Adsorbed layer on the checkerboard lattice, with a hard core, V₃ and V₄

The infinite checkerboard lattice consists of the integer points (x, y) with x + y odd, with metric R² = x² + y². Only symmetries that also keep the grid of points with x and y both even count. Each site has an occupation n = 0 or 1, and H = Σ V nᵢnⱼ, counting each pair once, with couplings labelled by symmetry class. No two particles may form a pair of class 1, 2 or 2′. The particles model adatoms on the bridge sites of an fcc(100) face, ignoring any lower symmetry of the substrate.

class | R² | example | pairs per site
1 | 2 | (1,0) to (0,1) | 2
2 | 4 | (−1,0) to (1,0) | 1
2′ | 4 | (0,1) to (2,1) | 1
3 | 8 | (−1,0) to (1,2) | 2
4 | 10 | (3,0) to (0,1) | 4

Bound the least energy per site E₀ at each coverage θ from 0 to close packing, for (V₃, V₄) = (2, −1), (3, 1), (2, 1) and (4, 3).

With spatial averages θ = ⟨n⟩ and P = ⟨nᵢnⱼ⟩, the energy per site is E = 2V₃P₃ + 4V₄P₄. An inequality that holds in every state of a small cluster can be averaged over all the cluster's symmetry images. That makes it a linear constraint on these moments in any configuration, periodic or not. Below, a, b, c, … are the values on a cluster's sites, in order, and brackets give the classes of their pairs. Coexisting domains of two structures attain the chord between their points (θ, E). Kanamori's method proves a chord to be E₀ by writing E minus the chord as a sum of nonnegative terms.

For (2, −1), E = 4P₃ − 4P₄. A search of periodic cells suggests these structures, with moments (θ, P₃, P₄):
I: the empty lattice; (0, 0, 0); E = 0
II: particles only where 2x − y ≡ 0 mod 5 (10-site √5×√5 cell); (1/5, 0, 1/10); E = −2/5
III: particles only where 3x + y ≡ 1 mod 8 (8-site cell); (1/4, 1/8, 1/8); E = 0

On the triangle a (0,−1), b (3,0), c (0,1) [ac excluded; ab, bc in class 4], the integer N = a−b+c has ⟨N⟩ = θ and ⟨N²⟩ = 3θ − 4P₄, so N(N−1) ≥ 0 gives L₁ = θ − 2P₄ ≥ 0.
Chord I–II is exact, as E + 2θ = 2L₁ + 4P₃ ≥ 0.
On the centred square a (0,−1), b (2,−1), c (1,0), d (0,1), e (2,1) [ab, ac, ad, bc, be, cd, ce, de excluded; ae, bd in 3], N = a+b+c+d+e has ⟨N⟩ = 5θ and ⟨N²⟩ = 5θ + 4P₃, so (N−1)(N−2) ≥ 0 gives L₂ = 1 − 5θ + 2P₃ ≥ 0.
Chord II–III is exact, as E − (8θ − 2) = 2L₁ + 2L₂ ≥ 0.
On the square a (0,−1), b (−1,0), c (1,0), d (0,1) [all pairs excluded], only one particle fits, so L₃ = 1 − 4θ ≥ 0.
Also 1/4 − θ = (1/4)L₃, so III is close-packed.

So at chemical potential μ the ground state has θ = 1/5 for −2 < μ < 8. A linear program at fixed θ also bounds E₀, starting from the range that the one-site moment leaves each term alone (Fréchet's inequalities). The table gives its bound at the θ of II and III as larger clusters are admitted, and the worst gap there, relative to |E| = 2/5 of II.

θ | 1/5 | 1/4 | gap
each term alone (Fréchet) | −4/5 | −1 | 250%
plus L on ≤ 3 sites | −2/5 | −1/2 | 125%
plus L on ≤ 4 sites | −2/5 | −1/2 | 125%
plus L on ≤ 5 sites | −2/5 | 0 | 0

For (3, 1), E = 6P₃ + 4P₄. The candidates are:
I: θ = 0, E = 0
IV: particles only at (0,1), with periods (4,0), (0,4) (8-site 2×2 cell); (1/8, 0, 0); E = 0
V: particles only where 3x − y ≡ 1 mod 12 (12-site cell); (1/6, 0, 1/24); E = 1/6
II: θ = 1/5, E = 2/5
III: θ = 1/4, E = 5/4

Chord I–IV is exact, as E = 6P₃ + 4P₄ ≥ 0.
On a (1,−2), b (0,−1), c (2,−1), d (−1,0), e (1,0), f (−2,1), g (0,1), k (2,1), l (−1,2), m (1,2), add these lines, whose means follow the arrows:
  −(b + c + d + e + g + k + l + m) → −8θ
  bk + cg + dm + el → 4P₃
  ak + bl + bm + cd + cm + dk + fm + kl → 8P₄
  cl − af → 0, in a further class 6, with R² = 18
Over 43 allowed states the least sum is −1, so L₄ = 1 − 8θ + 4P₃ + 8P₄ ≥ 0.
Chord IV–V is exact, as E − (4θ − 1/2) = (1/2)L₄ + 4P₃ ≥ 0.
On a (0,−1), b (2,−1), c (−1,0), d (1,0), e (0,1), f (2,1), g (1,2) [ab, ac, ad, ae, bd, bf, cd, ce, de, df, dg, ef, eg, fg excluded; af, be, cg in 3; ag, bc, bg, cf in 4], N = a+b+c+d+e+f+g has ⟨N⟩ = 7θ and ⟨N²⟩ = 7θ + 6P₃ + 8P₄, so (N−1)(N−2) ≥ 0 gives L₅ = 1 − 7θ + 3P₃ + 4P₄ ≥ 0.
Chord V–II is exact, as E − (7θ − 1) = L₅ + 3P₃ ≥ 0.
On a (0,−1), b (−1,0), c (1,0), d (0,1), e (2,1), f (1,2) [ab, ac, ad, bc, bd, cd, ce, cf, de, df, ef excluded; ae, bf in 3; af, be in 4], N = a+b+c+d+e+f has ⟨N⟩ = 6θ and ⟨N²⟩ = 6θ + 4P₃ + 4P₄, so (N−1)(N−2) ≥ 0 gives L₆ = 1 − 6θ + 2P₃ + 2P₄ ≥ 0.
Chord II–III is exact, as E − (17θ − 3) = L₂ + 2L₆ ≥ 0.
So θ = 1/8 for 0 < μ < 4, θ = 1/6 for 4 < μ < 7 and θ = 1/5 for 7 < μ < 17. At θ = 1/4 the linear program's bound, with Fréchet's inequalities always kept, drops from 5/4 to 9/8 without L₆. No other single L matters there.

For (2, 1), E = 4P₃ + 4P₄. The candidates are:
I: θ = 0, E = 0
IV: θ = 1/8, E = 0
V: θ = 1/6, E = 1/6
II: θ = 1/5, E = 2/5
VI: particles only at (1,0), with periods (2,2), (2,−2) (4-site √2×√2 cell); (1/4, 1/4, 0); E = 1

Chord I–IV is exact, as E = 4P₃ + 4P₄ ≥ 0.
Chord IV–V is exact, as E − (4θ − 1/2) = (1/2)L₄ + 2P₃ ≥ 0.
Chord V–II is exact, as E − (7θ − 1) = L₅ + P₃ ≥ 0.
Chord II–VI is exact, as E − (12θ − 2) = 2L₆ ≥ 0.
So θ = 1/8 for 0 < μ < 4, θ = 1/6 for 4 < μ < 7 and θ = 1/5 for 7 < μ < 12. At θ = 1/4 the linear program's bound drops from 1 to 7/8 without L₆. No other single L matters there.

For (4, 3), E = 8P₃ + 12P₄. The candidates are:
I: θ = 0, E = 0
IV: θ = 1/8, E = 0
V: θ = 1/6, E = 1/2
VI: θ = 1/4, E = 2

Chord I–IV is exact, as E = 8P₃ + 12P₄ ≥ 0.
Chord IV–V is exact, as E − (12θ − 3/2) = (3/2)L₄ + 2P₃ ≥ 0.
Chord V–VI is exact, as E − (18θ − 5/2) = (1/2)L₄ + 2L₅ ≥ 0.
So θ = 1/8 for 0 < μ < 12 and θ = 1/6 for 12 < μ < 18.

The searches whose results were kept took 0.2 s, with candidate clusters and inequalities already listed.